Two strictly correlated electrons in a dot of 8 squares

In the continuous plane, the density ρ is constant on unit squares, listed with their lowest corners: A (0,0) 0.5, B (1,0) 0.2, C (2,0) 0.1, D (0,1) 0.25, E (1,1) 0.2, F (2,1) 0.1, G (1,2) 0.55, H (2,2) 0.1. Pairs at distance d repel with w = 1/√(d² + 1). V is the least mean repulsion of any plan, a joint distribution of the 2 positions with density ρ.

Bounds on V are rounded outwards (lower ones down, upper ones up), and the constant κ is rounded up. Gaps come from the printed numbers.

With ∫rρ = (2.55, 2.85) and ∫r²ρ ≈ 10.03, the mean d² of a pair is at most about 2(10.03 − 14.63/2) = 5.43, which would need a fixed centre of mass. As w is falling and convex in d², V ≥ 0.394.

A plan on cell centres becomes a continuous one, with the same distances, when all particles slide together across their cells. This one gives V ≤ 0.454:
probability | cells | d² | repulsion, rounded
0.2 | AE | 2 | 0.577
0.3 | AG | 5 | 0.408
0.2 | BG | 4 | 0.447
0.05 | CD | 5 | 0.408
0.05 | CG | 5 | 0.408
0.1 | DF | 4 | 0.447
0.1 | DH | 5 | 0.408

For a lower bound, take any plan and round each coordinate up or down at random, independently and without bias, to a mesh of spacing h. That adds a variance of h²/6 on average, so if w″ ≤ κ the repulsion rises by at most κh²/6 for each pair and axis, or κh²/3 in all. Here w″ peaks at d² = 1.5, and κ = 0.203 suffices. Whatever the plan, each cell's weight goes equally to its corners, giving node occupations m. So for any potential u on the nodes, the rounded plan costs at least the mesh bound, Σmu + min(repulsion − Σu), minimized over all their configurations. For h = 1, with an optimal u rounded:
y = 0, x = 0, 1, 2, 3: m = 0.125, 0.175, 0.075, 0.025; u = 0.078, 0.129, 0.09, 0.015
y = 1, x = 0, 1, 2, 3: m = 0.1875, 0.2875, 0.15, 0.05; u = 0.153, 0.26, 0.221, 0.09
y = 2, x = 0, 1, 2, 3: m = 0.0625, 0.25, 0.2375, 0.05; u = 0.114, 0.245, 0.182, 0.075
y = 3, x = 1, 2, 3: m = 0.1375, 0.1625, 0.025; u = 0.114, 0.075, 0
Rounded down, Σmu is 0.3237 and the minimum is 0.0732, with particles at (1, 0) and (1, 2).

Finer meshes, with upper bounds from sliding plans across cells of side h (the best of which stands for V in gap/V), give
h | nodes | mesh bound | κh²/3, rounded up | V ≥ | V ≤ | gap/V | time
1 | 15 | 0.396 | 0.068 | 0.328 | 0.454 | 30% | 0.01 s
1/2 | 45 | 0.412 | 0.017 | 0.395 | 0.428 | 7.9% | 0.02 s
1/3 | 91 | 0.4160 | 0.0076 | 0.4084 | 0.4225 | 3.4% | 0.03 s
1/4 | 153 | 0.4170 | 0.0043 | 0.4127 | 0.4208 | 1.9% | 0.06 s
1/6 | 325 | 0.4178 | 0.0019 | 0.4159 | 0.4196 | 0.88% | 0.2 s
1/8 | 561 | 0.41816 | 0.00106 | 0.41710 | 0.41918 | 0.50% | 0.5 s

Averages over the finest plan (uncertified):
one electron in | its partner's position | distance
A, around (0.5, 0.5) | (1.7, 2.3) | 2.2
B, around (1.5, 0.5) | (1.1, 2.5) | 2.1
C, around (2.5, 0.5) | (0.8, 1.7) | 2.2
D, around (0.5, 1.5) | (2.4, 1.3) | 2.1
E, around (1.5, 1.5) | (0.8, 1.1) | 2.0
F, around (2.5, 1.5) | (0.4, 1.3) | 2.2
G, around (1.5, 2.5) | (0.9, 0.5) | 2.2
H, around (2.5, 2.5) | (0.7, 1.1) | 2.3